Ground-state bootstrap of a Fermi–Pasta–Ulam–Tsingou chain with fixed ends

On the whole of ℝ², with ħ = 1, H = ½(p_x² + p_y²) + V and
  V = −0.5[x² + (y − x)² + y²] + 0.1[x⁴ + (y − x)⁴ + y⁴] − 0.5y².
Bound the ground energy E₀ on both sides.

Bounds, including derived ones, are rounded outwards (lower ones down, upper ones up). Widths, growth factors and percentages come from the printed numbers, and keep two significant digits.

Expanded, V = 0.2x⁴ − 0.4x³y + 0.6x²y² − 0.4xy³ + 0.2y⁴ − x² + xy − 1.5y². The ground state is invariant under (x, y) → (−x, −y). The partial derivatives of V are
  V_x = 0.8x³ − 1.2x²y + 1.2xy² − 0.4y³ − 2x + y
  V_y = −0.4x³ + 1.2x²y − 1.2xy² + 0.8y³ + x − 3y
Stationarity, ⟨[H, O]⟩ = 0, gives
  O = xp_x: ⟨p_x²⟩ = 0.8⟨x⁴⟩ − 1.2⟨x³y⟩ + 1.2⟨x²y²⟩ − 0.4⟨xy³⟩ − 2⟨x²⟩ + ⟨xy⟩
  O = yp_y: ⟨p_y²⟩ = −0.4⟨x³y⟩ + 1.2⟨x²y²⟩ − 1.2⟨xy³⟩ + 0.8⟨y⁴⟩ + ⟨xy⟩ − 3⟨y²⟩
  O = xp_y − yp_x: −0.4⟨x⁴⟩ + 0.4⟨x³y⟩ − 0.4⟨xy³⟩ + 0.4⟨y⁴⟩ + ⟨x²⟩ − ⟨xy⟩ − ⟨y²⟩ = 0
So E₀ = ⟨ε⟩, with ε = 0.6x⁴ − 1.2x³y + 1.8x²y² − 1.2xy³ + 0.6y⁴ − 2x² + 2xy − 3y².

Every state has ⟨O†O⟩ ≥ 0, and the ground state also has ⟨O†[H, O]⟩ ≥ 0, as O cannot lower its energy. For O = ∂_x + W, with a polynomial W, these are ⟨P⟩ ≥ 0 and ⟨N⟩ ≥ 0, where
  P = xV_x + W² − W_x, N = ½V_xx − 2WV_x + 0.5|∇W|², and likewise in the other variables.

From below:
  O = ∂_x + x − 0.5y: P₁ = 0.8x⁴ − 1.2x³y + 1.2x²y² − 0.4xy³ − x² + 0.25y² − 1
  O = ∂_y − 0.5x + 0.3y: P₂ = −0.4x³y + 1.2x²y² − 1.2xy³ + 0.8y⁴ + 0.25x² + 0.7xy − 2.91y² − 0.3
  ε − 0.5P₁ − 0.5P₂ = 0.2x⁴ − 0.4x³y + 0.6x²y² − 0.4xy³ + 0.2y⁴ − 1.625x² + 1.65xy − 1.67y² + 0.65
This equals −2.9 + vᵀGv, where the positive pivots of G's Gaussian elimination show that it is a sum of squares:
  v = (y², xy, x², 1), G = [0.2, −0.2, 0.194, −0.835; −0.2, 0.212, −0.2, 0.825; 0.194, −0.2, 0.2, −0.8125; −0.835, 0.825, −0.8125, 3.55], pivots ≈ 0.20, 0.012, 0.0088, 0.049
Hence E₀ ≥ −2.9.

From above:
  O = ∂_x + 2.1x: N₃ = −3.36x⁴ + 5.04x³y − 5.04x²y² + 1.68xy³ + 9.6x² − 5.4xy + 0.6y² + 1.205
  O = ∂_y + 0.8y: N₄ = 0.64x³y − 1.92x²y² + 1.92xy³ − 1.28y⁴ + 0.6x² − 2.8xy + 6y² − 1.18
  −ε − 0.2N₃ − 0.5N₄ = 0.072x⁴ − 0.128x³y + 0.168x²y² − 0.096xy³ + 0.04y⁴ − 0.22x² + 0.48xy − 0.12y² + 0.349
This equals −0.04 + vᵀGv:
  v = (y², xy, x², 1), G = [0.04, −0.048, −0.01, −0.06; −0.048, 0.188, −0.064, 0.24; −0.01, −0.064, 0.072, −0.11; −0.06, 0.24, −0.11, 0.389], pivots ≈ 0.040, 0.13, 0.025, 0.053
Hence E₀ ≤ 0.04.

Give weight 1 to x and y and weight 2 to each momentum. Both conditions, for all O up to a total weight, and stationarity, for products of two such O, form a semidefinite program in the moments. Its least and greatest ⟨H⟩ bound E₀, and its duals are checked exactly. The width between the bounds is relative to the zero-point energy, E₀ − min V ≈ 1.64.

constraints | free moments | lower | upper | width | seconds
⟨V⟩ with position moments only | 8 | −3.4723 | none | — | 0.02
weight 2, without ⟨O†[H, O]⟩ ≥ 0 | 7 | −2.81 | none | — | 0.02
weight 2 (8 operators) | 7 | −2.81 | −0.74 | 1.3 | 0.04
weight 3 (16 operators) | 15 | −1.930 | −0.90 | 0.63 | 0.07
weight 4 (30 operators) | 24 | −1.8423 | −1.70 | 0.087 | 0.2
weight 5 (50 operators) | 39 | −1.83690 | −1.826 | 0.0066 | 0.8
weight 6 (80 operators) | 55 | −1.836450 | −1.8326 | 0.0023 | 3
weight 7 (120 operators) | 79 | −1.83643583 | −1.83599 | 2.7×10⁻⁴ | 13
weight 8 (175 operators) | 104 | −1.83643569 | −1.83643565 | 2.4×10⁻⁸ | 47

Trial states give E₀ ≤ −1.799 (Hartree product) and E₀ ≤ −1.83643567 (60 oscillator states a variable). The bootstrap's upper bound passes the first at weight 5.

With constraints left out at weight 6, each bound's distance from the opposite end of the best interval, [−1.83643569, −1.83643567], grows by the factor in brackets:

restriction | lower | upper
momenta appear in no product | −2.02 (×13000) | −0.84 (×260)
no product of two momenta | −1.8377 (×88) | −1.789 (×12)
⟨O†O⟩ only without momenta | −1.836501 (×4.6) | −1.8323 (×1.1)
⟨O†[H, O]⟩ ≥ 0 only to weight 5, stationarity kept | −1.83690 (×32) | −1.826 (×2.7)
⟨O†O⟩ only to weight 5 | −1.836488 (×3.7) | −1.8323 (×1.1)

The same constraints bound other means. The further columns are uncertified.

mean of | certified at weight 6 | a loose optimum at weight 2, without ⟨O†[H, O]⟩ ≥ 0 | Hartree product state
x² | [1.722, 1.736] | 1.534 | 1.84
y² | [4.367, 4.404] | 4.93 | 4.41
xy | [2.328, 2.355] | 2.28 | 2.45
x⁴ | [5.323, 5.377] | 4.083 | 5.77
p_x² | [0.6133, 0.6209] | 0.53 | 0.66

The loose optimum has ⟨x⁴⟩/⟨x²⟩² = 1.74, while the true ratio is in [1.766, 1.814]. The variance of y is at least 4.367, so the dipole sum rule makes its polarizability at least 4 × 4.367² ≥ 76.282. A Gaussian with variances 0.37 and 0.25, centred at (−1.2, −2.1), gives E₀ ≤ −1.7667, above the best upper bound by 4.3% of the zero-point energy.